Size consistency of a 2-RDM bound: one S–F σ bond and two lone pairs of the molecule FS[SiH3] with its F–S bond stretched to 2.55 Å, far from a copy

A. The molecule FH₃SSi (SMILES FS[SiH3]), with its F–S bond stretched from 1.67 to 2.55 Å. We keep 6 electrons in 4 atom-centred combinations of RHF/6-31G orbitals, and freeze the other 36. They are 1 = s(S), 2 = p(F→S), 3 = p(S→F), 4 = pz(S).

B is a copy of A, with orbitals 5, 6, 7 and 8.

H = Σ h_pq E_pq + ½ Σ (pq|rs)(E_pq E_rs − δ_qr E_ps), where E_pq = a_p†a_q + b_p†b_q, and a and b annihilate up and down electrons. Our bounds are for this finite model, defined by these rounded integrals, with h_pq = h_qp, (pq|rs) = (qp|rs) = (rs|pq) and all others zero. All energies are in millihartree.
h11 = −2725, h22 = −1960, h33 = −2315, h44 = −2282, h55 = −2725, h66 = −1960, h77 = −2315, h88 = −2282, h12 = −14, h13 = −92, h23 = −43, h56 = −14, h57 = −92, h67 = −43
(11|11) = 573, (11|22) = 209, (11|33) = 467, (11|44) = 467, (22|22) = 877, (22|33) = 248, (22|44) = 208, (33|33) = 479, (33|44) = 422, (44|44) = 475, (55|55) = 573, (55|66) = 209, (55|77) = 467, (55|88) = 467, (66|66) = 877, (66|77) = 248, (66|88) = 208, (77|77) = 479, (77|88) = 422, (88|88) = 475
(12|12) = 1, (13|13) = 88, (14|14) = 88, (23|23) = 4, (34|34) = 27, (56|56) = 1, (57|57) = 88, (58|58) = 88, (67|67) = 4, (78|78) = 27
(11|13) = −7, (11|23) = −7, (22|12) = −11, (22|13) = 42, (22|23) = −13, (33|12) = 1, (33|13) = 17, (33|23) = −2, (44|13) = 4, (44|23) = −5, (55|57) = −7, (55|67) = −7, (66|56) = −11, (66|57) = 42, (66|67) = −13, (77|56) = 1, (77|57) = 17, (77|67) = −2, (88|57) = 4, (88|67) = −5
(12|13) = −4, (12|23) = 1, (13|23) = 5, (14|34) = 6, (24|34) = −1, (56|57) = −4, (56|67) = 1, (57|67) = 5, (58|78) = 6, (68|78) = −1

A and B are so far apart that they don't interact, but we treat them as one system, with one electron added, so N = 13. Does the error of a lower bound add over the two, and how cheaply can we bound the energy E of the lowest doublet to within 0.7, using no density matrix that covers a whole molecule? The variational 2-RDM (two-electron reduced density matrix) lower bound, or bootstrap, is a semidefinite program. Its unknowns are the one- and two-body moments (expectation values), and it minimizes ⟨H⟩ under conditions that the true state meets. The moments that it finds, the minimizer, need not be those of any state. They can be taken real, and averaged over spin rotations, the changes of orbitals' signs that leave H unchanged and a common phase of A's orbitals. For an open shell, averaging over rotations makes the program smaller but the bound weaker. We start with the sum rules ⟨N⟩ = 13, ⟨E_pq N⟩ = 13⟨E_pq⟩ and ⟨S²⟩ = ¾, and with ⟨O†O⟩ ≥ 0 for every O that removes two electrons (the P condition), adds two (Q) or moves one (G). At each step we try further conditions, going on to larger ones, up to a limit, if none gains much. We shortlist them by their results, and from that list keep the cheapest that meets the target, or else the cheapest that gains at least three quarters as much as the best.

For orbital 1, say, n1 = E11, m1 = 2 − n1, q1 = n1 − 1, S1 is its spin, and z1 and s1 project on zero and single occupation. A configuration lists the number of electrons in each orbital. The upper bound comes from a trial state, here an equal mixture of the two degenerate lowest doublet eigenvectors, at −17728.52. Its main configurations, with their weights rounded down, are 22122112 28.0%, 21122212 28.0%, 21222112 10.9%, 21122122 10.9%, 22122202 7.0%, 22022212 7.0%. Numbers are computed in floating point unless they are called proved. Proved bounds are rounded outwards. Unproved energies and gains can be off by 1 in their last digit, as we round them so that they add up. Working uses the printed numbers, an expectation value given without working uses the unrounded moments, and a 0 may be a small number rounded.

The best way to share the electrons is A with 6 electrons and spin 0, at −8869.20, and B with 7 electrons and spin ½, at −8859.32, or the reverse. On each alone, P, Q and G leave gaps of 0.00 and 0.00, which add up to 0.00. H has no terms that link A and B, so equally good minimizers can differ in the moments that do, and a difference or violation there may cost no energy.

Step 1. P, Q and G give −17790.84, which leaves a gap of 62.32. We show a few of the moments, rounded, in units of 10⁻³. We mostly pick ones that differ a lot from the trial state's, or that a test below depends on.
moment | meaning | trial state | minimizer
m4 | holes in pz(S) of A | 1 | 71
q2m4 | excess electrons in p(F→S) of A times holes in pz(S) of A | 1 | 69
q3m4 | excess electrons in p(S→F) of A times holes in pz(S) of A | 1 | 70
q6m8 | excess electrons in p(F→S) of B times holes in pz(S) of B | 1 | 69
q7m8 | excess electrons in p(S→F) of B times holes in pz(S) of B | 1 | 70
S3·S7 | spin correlation of p(S→F) of A and p(S→F) of B | 0 | −70
E32 | an electron from p(F→S) of A to p(S→F) of A | 564 | 565
Against the trial state, the minimizer changes the terms of H that move no electrons by −63.8. Among the others, it saves most on moving an electron from p(F→S) of A to p(S→F) of A (−1.0), then an electron from p(F→S) of B to p(S→F) of B (−1.0).

From the trial state to the minimizer, A's mean number of electrons goes 6.5000 → 6.5000, its variance 0.2500 → 0.0259 and its squared spin 0.3750 → 0.5479. A's energy changes by −31.16, and B's by −31.16.

At each step we separately build a bound on each molecule's own energy, and may reserve a numbered test for one of them, even if other kinds of test promise more. To find the other numbered tests, we scan thousands of simple inequalities at the minimizer, and pick a few that it breaks, favouring short ones with a large estimated gain. For contrast, we sometimes add one that it meets.

(1) X = q6 + q7 − m8, the electrons in p(F→S) of B, p(S→F) of B and pz(S) of B less 4, takes integer values, so X² ≥ X.
⟨X⟩ = ⟨q6 + q7 − m8⟩ = 466 + 108 − 71 = 503
⟨X²⟩ = ⟨2 + m8 − s6 − s7 + 2 z8 + 2 q6q7 − 2 q6m8 − 2 q7m8⟩ = 2000 + 71 − 529 − 729 + 2(1) + 2(−128) − 2(69) − 2(70) = 281
⟨½X(X − 1)⟩ = ½(281) − ½(503) = −111, which is impossible. The trial state gives 1.8.

(2) Let T = S1 + S3 + S5, the spin of s(S) of A, p(S→F) of A and s(S) of B, and X = s3 − s1 − s5. If just 3 is singly occupied, X = 1 and a spin is left over, so T² ≥ ¾. Otherwise X ≤ 0. So T² ≥ ¾X.
⟨T² − ¾X⟩ = ⟨(3/2) s1 + (3/2) s5 + 2 S1·S3 + 2 S1·S5 + 2 S3·S5⟩ = (3/2)(2) + (3/2)(2) + 2(−1) + 2(0) + 2(0) = 4, so it holds. The trial state gives 12.1.

(3) Let F be the part of H on molecule A.
Diagonalizing it for each number of electrons and spin that can occur there, and rounding down to eighths, shows that F is at least: (0, 0) 0, (1, ½) −2745.375, (2, 0) −4936.625, (2, 1) −4672, (3, ½) −6476.75, (3, 3/2) −6221.875, (4, 0) −7683.75, (4, 1) −7682.375, (4, 2) −7469, (5, ½) −8506.75, (5, 3/2) −8483.875, (6, 0) −8869.25, (6, 1) −8836, (7, ½) −8859.375, (8, 0) −8492.
With X = n1 + n2 + n3 + n4 − 7, it follows that F ≥ L = −8859.375 + 10 X. This is a subsystem constraint.
As plain numbers, the minimizer has ⟨F⟩ = −8895.42 and ⟨X⟩ = −0.5, so ⟨F − L⟩ = −8895.42 + 8859.375 − 10(−0.5) = −31.045, which is impossible. The trial state gives 0.12.

Erdahl's T2 condition is ⟨O†O + OO†⟩ ≥ 0 for any sum O of products of a creator followed by two annihilators. The three-body terms cancel. Braces limit O to some orbitals. Three sets in braces give the orbitals for each of O's three factors. We can ask that a few orbitals have a positive reduced density matrix, with only the electron numbers and spins that the other orbitals can complete. Its higher moments are new unknowns, shared with any other condition on those orbitals.
A condition's cost is its number of Lagrange multipliers: one for an equation or inequality, and r(r + 1)/2 for each spin block with r rows, which makes 6304 for P, Q and G. Its least eigenvalue is that of its matrix at the current minimizer, in the moments' units, with a row for each distinct product of operators. Its gain is the rise in the bound when we add it and solve again. A density matrix has a row for each allowed state. Higher moments are chosen to make the least eigenvalue as large as possible, even where kept conditions share them.
We usually include T1 or T2 on one whole molecule, drawn at random. To search for good orbitals for another condition, we estimate the gains of many choices, solve with up to three of the most promising, and list the best. Other candidates may just take the orbitals of a numbered test. In all we solve with 9 conditions, and list 7.
condition | cost | least eigenvalue | gain
(1) alone | 1 | – | 33.91
(3) alone | 1 | – | 30.15
T2 on {2,8} | 39 | −7.8 | 0.03
density matrix of {6,7,8} | 70 | −11 | 34.57
density matrix of {2,3,4} | 70 | −11 | 34.57
T2 on {2,3,4,6,7,8}†{2,3}{2,3} | 321 | −22 | 0.25
T2 on {1,2,3,4} | 2380 | −9.7 | 0.97
We keep (1) alone, and the gap falls to 28.41.

Step 2.
moment | meaning | trial state | minimizer
q2m4 | excess electrons in p(F→S) of A times holes in pz(S) of A | 1 | 44
q3m4 | excess electrons in p(S→F) of A times holes in pz(S) of A | 1 | 83
S3·S7 | spin correlation of p(S→F) of A and p(S→F) of B | 0 | −97
S6·S7 | spin correlation of p(F→S) of B and p(S→F) of B | −294 | −188
E65 | an electron from s(S) of B to p(F→S) of B | 19 | 67

A's mean number of electrons goes 6.5000 → 6.4526, its variance 0.2500 → 0.0676 and its squared spin 0.3750 → 0.5577. A's energy changes by −28.90, and B's by +0.49.

(4) X = q2 + q3 − m4, the electrons in p(F→S) of A, p(S→F) of A and pz(S) of A less 4, takes integer values, so X² ≥ X.
⟨X⟩ = ⟨q2 + q3 − m4⟩ = 432 + 108 − 84 = 456
⟨X²⟩ = ⟨2 + m4 − s2 − s3 + 2 z4 + 2 q2q3 − 2 q2m4 − 2 q3m4⟩ = 2000 + 84 − 564 − 748 + 2(1) + 2(−121) − 2(44) − 2(83) = 278
⟨½X(X − 1)⟩ = ½(278) − ½(456) = −89, which is impossible. The trial state gives 1.8.

T2′ extends T2 by letting each of its two squares add its own single annihilators, on any of the same orbitals, to O.
We solve with 10 conditions, and list 7.
condition | cost | least eigenvalue | gain
T2 on {6,7} | 39 | −6.2 | 0.53
(4) for every choice of orbitals | 56 | – | 15.88
density matrix of {2,3,4} | 70 | −11 | 18.38
density matrices of {2,3,4}, {2,3,5} and {5,6,7} | 210 | −12 | 22.86
T2′ on {2,3,5}†{2}{2,3,5} | 252 | −25 | 0.31
T2 on {5,6,7}†{6,7}{5,6,7} | 345 | −17 | 1.74
T2 on {1,2,3,4} | 2380 | −20 | 2.66
The last addition has raised the gain of T2 on {1,2,3,4} from 0.97 to 2.66. We keep the density matrix of {2,3,4}, and the gap falls to 10.03.

Step 3. The unit is now 10⁻⁴.
moment | meaning | trial state | minimizer
m8 | holes in pz(S) of B | 10 | 821
s6 | p(F→S) of B singly occupied | 5349 | 6139
q6m8 | excess electrons in p(F→S) of B times holes in pz(S) of B | 10 | −380
S3·S7 | spin correlation of p(S→F) of A and p(S→F) of B | 0 | −529
E21 | an electron from s(S) of A to p(F→S) of A | 187 | 526

A's mean number of electrons goes 6.5000 → 6.6354, its variance 0.2500 → 0.2030 and its squared spin 0.3750 → 0.5042. A's energy changes by −0.74, and B's by −9.29.

(5) An orbital that is empty or doubly occupied acts as a spin ½ (Anderson's pseudospin), which adding a pair flips. W = ¼[(n6 − 1)(n8 − 1) − (E68² + E86²)] is a product of the pseudospins of p(F→S) of B and pz(S) of B. It is ¼ or −¾ if neither is singly occupied, and otherwise 0. So W ≤ ¼(1 − s6).
⟨¼(1 − s6) − W⟩ = ⟨¼ − ¼ q6 − ¼ s6 + ¼ q6m8 + ½ E68²⟩ = 2500 − ¼(3829) − ¼(6139) + ¼(−380) + ½(−58) = −116, which is impossible. The trial state gives 11.5.

T1 is like T2, but for products of three annihilators. Doublet or quartet limits O to that spin. The Brillouin conditions are ⟨[H, E_pq]⟩ = 0, which holds in any eigenstate.
We solve with 11 conditions, and list 9.
condition | cost | least eigenvalue | gain
T2 on {8}†{6}{6,7} | 7 | −200 | 1.25
density matrix of {6,8} | 14 | −89 | 1.32
Brillouin conditions | 28 | – | 0.74
T2 on {6,8} | 39 | −178 | 0.98
quartet T2 on {6,7,8}†{5,7,8}{6,7,8} | 171 | −80 | 0.24
density matrices of {1,6,8}, {5,6,8} and {6,7,8} | 210 | −100 | 4.90
density matrices of {2,3,4}, {2,3,5} and {5,6,7} | 210 | −84 | 4.48
T1 on {5,6,7,8} | 220 | −521 | 3.63
density matrix of {1,6,7,8} | 297 | −56 | 4.90
We keep the density matrices of {1,6,8}, {5,6,8} and {6,7,8}, and the gap falls to 5.13.

Step 4.
moment | meaning | trial state | minimizer
m1 | holes in s(S) of A | 60 | 312
m5 | holes in s(S) of B | 60 | 312
m1q2 | holes in s(S) of A times excess electrons in p(F→S) of A | 30 | 272
m1q3 | holes in s(S) of A times excess electrons in p(S→F) of A | 57 | 307
E21 | an electron from s(S) of A to p(F→S) of A | 187 | 633
Against the trial state, the minimizer changes the terms of H that move no electrons by +3.5. Among the others, it saves most on moving an electron from s(S) of A to p(F→S) of A (−2.5), then an electron from s(S) of B to p(F→S) of B (−2.5), then a pair from s(S) of A to p(S→F) of A (−0.8).

A's mean number of electrons goes 6.5000 → 6.5000, its variance 0.2500 → 0.2008 and its squared spin 0.3750 → 0.4209. A's energy changes by −2.565, and B's by −2.565.

(6) X = q2 + q3 − m1, the electrons in s(S) of A, p(F→S) of A and p(S→F) of A less 4, takes integer values, so X² ≥ X.
⟨X⟩ = ⟨q2 + q3 − m1⟩ = 4593 + 725 − 312 = 5006
⟨X²⟩ = ⟨2 + m1 + 2 z1 − s2 − s3 − 2 m1q2 − 2 m1q3 + 2 q2q3⟩ = 20000 + 312 + 2(21) − 5319 − 7370 − 2(272) − 2(307) + 2(−993) = 4521
⟨½X(X − 1)⟩ = ½(4521) − ½(5006) = −242.5, which is impossible. The trial state gives 5.

We solve with 10 conditions, and list 7.
condition | cost | least eigenvalue | gain
(6) alone | 1 | – | 1.61
T2 on {3,8} | 39 | −0.01 | 0.00
T2′ on {5,6,7}†{6,7}{6,7} | 177 | −11 | 0.10
T1 on {5,6,7,8} | 220 | −208 | 1.60
density matrix of {1,2,3,6} | 297 | −17 | 1.79
density matrix of {1,6,7,8} | 297 | −0.64 | 0.00
T2 on {1,2,3}†{2,3}{1,2,3} | 345 | −37 | 0.44
The last addition has cut the gain of the density matrix of {1,6,7,8} from 4.90 to 0.00. We keep (6) alone, and the gap falls to 3.52.

Step 5.
moment | meaning | trial state | minimizer
m5q6 | holes in s(S) of B times excess electrons in p(F→S) of B | 30 | 139
m5q7 | holes in s(S) of B times excess electrons in p(S→F) of B | 57 | 177
S3·S6 | spin correlation of p(S→F) of A and p(F→S) of B | 0 | −78
S6·S7 | spin correlation of p(F→S) of B and p(S→F) of B | −2936 | −2688
E65 | an electron from s(S) of B to p(F→S) of B | 187 | 471

A's mean number of electrons goes 6.5000 → 6.4802, its variance 0.2500 → 0.2264 and its squared spin 0.3750 → 0.3881. A's energy changes by −1.4197, and B's by −2.1052.

(7) X = q6 + q7 − m5, the electrons in s(S) of B, p(F→S) of B and p(S→F) of B less 4, takes integer values, so X² ≥ X.
⟨X⟩ = ⟨q6 + q7 − m5⟩ = 4672 + 714 − 182 = 5204
⟨X²⟩ = ⟨2 + m5 + 2 z5 − s6 − s7 − 2 m5q6 − 2 m5q7 + 2 q6q7⟩ = 20000 + 182 + 2(18) − 5240 − 7431 − 2(139) − 2(177) + 2(−968) = 4979
⟨½X(X − 1)⟩ = ½(4979) − ½(5204) = −112.5, which is impossible. The trial state gives 5.

We solve with 10 conditions, and list 7.
condition | cost | least eigenvalue | gain
(7) alone | 1 | – | 0.80
T2 on {3,8} | 39 | −0.11 | 0.00
(7) for every choice of orbitals | 56 | – | 0.80
density matrices of {1,2,3}, {4,6,7} and {5,6,7} | 210 | −19 | 1.20
T1 on {5,6,7,8} | 220 | −121 | 0.91
T2′ on {2,3}†{2,3}{1,2,3} | 274 | −15 | 0.16
density matrix of {1,2,3,6} | 297 | −2.4 | 0.18
We keep the density matrices of {1,2,3}, {4,6,7} and {5,6,7}, and the gap falls to 2.32.

Step 6.
moment | meaning | trial state | minimizer
m4 | holes in pz(S) of A | 10 | 143
m8 | holes in pz(S) of B | 10 | 143
q3 | excess electrons in p(S→F) of A | 517 | 666
q3m4 | excess electrons in p(S→F) of A times holes in pz(S) of A | 10 | 141
E21 | an electron from s(S) of A to p(F→S) of A | 187 | 359

A's mean number of electrons goes 6.5000 → 6.5000, its variance 0.2500 → 0.2362 and its squared spin 0.3750 → 0.3969. A's energy changes by −1.16, and B's by −1.16.

(8) X = q2 + q3 − m1 − m4, the electrons in molecule A less 6, takes integer values, so X² ≥ X.
⟨X⟩ = ⟨q2 + q3 − m1 − m4⟩ = 4600 + 666 − 123 − 143 = 5000
⟨X²⟩ = ⟨2 + m1 + m4 + 2 z1 − s2 − s3 + 2 z4 − 2 m1q2 − 2 m1q3 + 2 m1m4 + 2 q2q3 − 2 q2m4 − 2 q3m4⟩ = 20000 + 123 + 143 + 2(16) − 5307 − 7380 + 2(8) − 2(89) − 2(119) + 2(1) + 2(−954) − 2(80) − 2(141) = 4863
⟨½X(X − 1)⟩ = ½(4863) − ½(5000) = −68.5, which is impossible. The trial state gives 0.

We solve with 7 conditions, and list 6.
condition | cost | least eigenvalue | gain
(8) alone | 1 | – | 1.75
T2 on {1,2} | 39 | 15 | 0.00
T2 on {5,6,7}†{8}{6,7} | 99 | −2.3 | 0.01
density matrices of {1,2,4}, {1,2,5} and {1,2,6} | 210 | 0 | 0.00
T1 on {5,6,7,8} | 220 | 5.7 | 0.00
T2 on {5,6,7,8} | 2380 | −14 | 0.23
We keep (8) alone, and the gap falls to 0.57.

In place of our additions, the density matrices of {1,2,3,4} and {5,6,7,8} would treat each molecule exactly, cost 594 and leave 0.00. Since H conserves A's number of electrons, we could also fix it with further sum rules, and take the least of the bounds for all possible numbers. For those nearest the trial state's, P, Q and G alone then give −17002.05 for 5, −17728.52 for 6, −17728.52 for 7 and −17002.05 for 8.

Our six additions cost 493, and meet the target. Leaving out each addition in turn would lose 0.00, 4.16, 3.98, 0.00, 0.54 and 1.75. So (1), the costliest that the target can spare, could now be dropped, which would save 1 and leave a gap of 0.57. For comparison, P, Q and G would leave 50.02 with all of T1 at a cost of 15792, or 58.07 with all of T2′ at a cost of 164856.

For the member of the multiplet with Sz = S, which S₊ annihilates, instead of the average over rotations, P, Q and G alone would cost 18200 and leave an energy gap of 49.69.

For the conditions that we kept, the Lagrange multipliers write H as a constant plus terms with nonnegative expectation values (a sum-of-squares certificate, too long to print). Rounding them and the trial state, checking in exact arithmetic and rounding the result outwards proves −17729.09 ≤ E ≤ −17728.51.
Evaluating the certificate in the trial state shows where the remaining gap is, rounded so as to add up: 0.09 in G, 0.24 in the density matrix of {2,3,4} and 0.24 in the density matrices of {1,6,8}, {5,6,8} and {6,7,8}. The other conditions have under 0.01 each.